Relaxation of a shock in a biased exclusion process with up to 2 particles a site

A particle hops from a site with a to a neighbour with b at rate u(a)v(b) times 16/17 to the right and 1/17 to the left, where u(1…2) = 1, 1 and v(0…1) = 3, 4. Detailed balance makes minus the generator similar to a symmetric H = Σhᵢ on the infinite chain. Bound Δ, the infimum of its positive spectrum over finite changes to the empty chain, the full chain and the kink that is empty on the left and full on the right.

All bounds are rounded outwards (lower ones down, upper ones up). The percentage width comes from the printed bounds, as does the percentage after “more than”, which is rounded up.

By occupations, minus the generator has these nonzero blocks on one bond:
01 10: [[3,−3], [−48,48]]/17, eigenvalues 0, 3
02 11 20: [[3,−3,0], [−64,68,−4], [0,−48,48]]/17, characteristic polynomial x(289x² − 2023x + 3228), eigenvalues 0, 2.46, 4.54
12 21: [[4,−4], [−64,64]]/17, eigenvalues 0, 4
The largest eigenvalue of any block is at most 23/5. The slowest blocks on two bonds are
001 010 100: [[3,−3,0], [−48,51,−3], [0,−48,48]]/17, eigenvalues 0, 39/17, 63/17
002 011 020 101 110 200: [[3,−3,0,0,0,0], [−64,71,−4,−3,0,0], [0,−48,51,0,−3,0], [0,−48,0,51,−3,0], [0,0,−64,−48,116,−4], [0,0,0,0,−48,48]]/17, characteristic polynomial x(x − 3)(289x² − 2023x + 3036)(289x² − 2890x + 5733), eigenvalues 0, 2.18, (85 − 2√373)/17, 3, 4.82, …
022 112 121 202 211 220: [[3,−3,0,0,0,0], [−64,72,−4,−4,0,0], [0,−64,68,0,−4,0], [0,−48,0,51,−3,0], [0,0,−64,−64,132,−4], [0,0,0,0,−48,48]]/17, characteristic polynomial x(289x² − 3179x + 6552)(289x³ − 3179x² + 11064x − 12144), eigenvalues 0, 2.30, 2.75, 3.55, 5.15, …

Upper bounds. A lone particle or hole has the band w(1 − (8/17)cos k), with w = 3 or 4, so Δ ≤ 27/17. A kink's sector has exactly one zero mode, so by min–max the second level of any truncation is at least Δ. The configurations …0022…, …001122…, …0010122…, …002022…, …0012122… give [[3,−3,0,0,0], [−64,75,−3,−4,−4], [0,−48,58,0,0], [0,−48,0,54,0], [0,−64,0,0,75]]/17, whose lowest level is about 0.00396 and whose second is at most 2.56. A droplet, a few particles in the empty chain or holes in the full one, has no zero mode, so its first level counts. It is taken up to translation, at k = 0. Keeping more and more configurations:
sector of | configurations kept | Δ ≤ | seconds, including any abandoned larger truncations
…0022… | 5, 19, 147 | 2.56, 1.90, 1.684 | 0.7
…00122… | 6, 22, 164 | 2.52, 1.93, 1.688 | 0.9
…00200… | 3, 5, 9, 15, 31 | 2.36, 2.34, 2.34, 2.34, 2.34 | 0.05
…002100… | 8, 19, 53, 134, 526 | 2.65, 2.63, 2.63, 2.63, 2.63 | 0.9
…22022… | 3, 5, 9, 15, 31 | 2.46, 2.45, 2.45, 2.45, 2.45 | 0.03
…220122… | 8, 19, 53, 134, 526 | 2.71, 2.70, 2.70, 2.70, 2.70 | 0.9

Lower bounds. Let εₘ be the least nonzero level of m consecutive terms with open ends. Terms more than 1 apart commute, so their products are ≥ 0, and ‖h‖ ≤ 23/5. Squaring the block and adding its translates, as Knabe did, then gives Δ ≥ (mεₘ − 23/5)/(m − 1). Gosset and Mozgunov's weights j(m + 1 − j) on the terms give (28/27)(ε₆ − 69/140) at m = 6. More flexibly, a semidefinite program makes Σᵢⱼhᵢhⱼ/(m − |i − j|) − γΣhᵢ/m + Y⊗1 − 1⊗Y ≥ 0 on the block, where Y acts on the excited states of m − 1 terms, within each class of strings that they connect. Over all translates Y cancels and only distant products are missing, so H² ≥ γH and Δ ≥ γ.
m | largest matrix | εₘ ≥ | particles in it | Knabe | Gosset–Mozgunov | unknowns in Y | γ | seconds
2 | 7 | 2.179 | 2 | none | none | 5 | 1.58823 | 0.03
3 | 19 | 1.982 | 2 | 0.673 | 0.836 | – | not run | <0.01
4 | 51 | 1.856 | 2 | 0.941 | 39/35 | – | not run | 0.01
5 | 141 | 1.777 | 1 | 1.07 | 1.22 | – | not run | 0.05
6 | 393 | 1.728 | 1 | 1.1536 | 1.28 | – | not run | 0.4

At m = 2, setting Y = 0 costs under 0.1% of γ.

So 1.58823 ≤ Δ ≤ 27/17, a width of under 0.001% of the upper bound. No kink or droplet has a positive level more than 0.00034% below the lower of the lone particle's and hole's bands.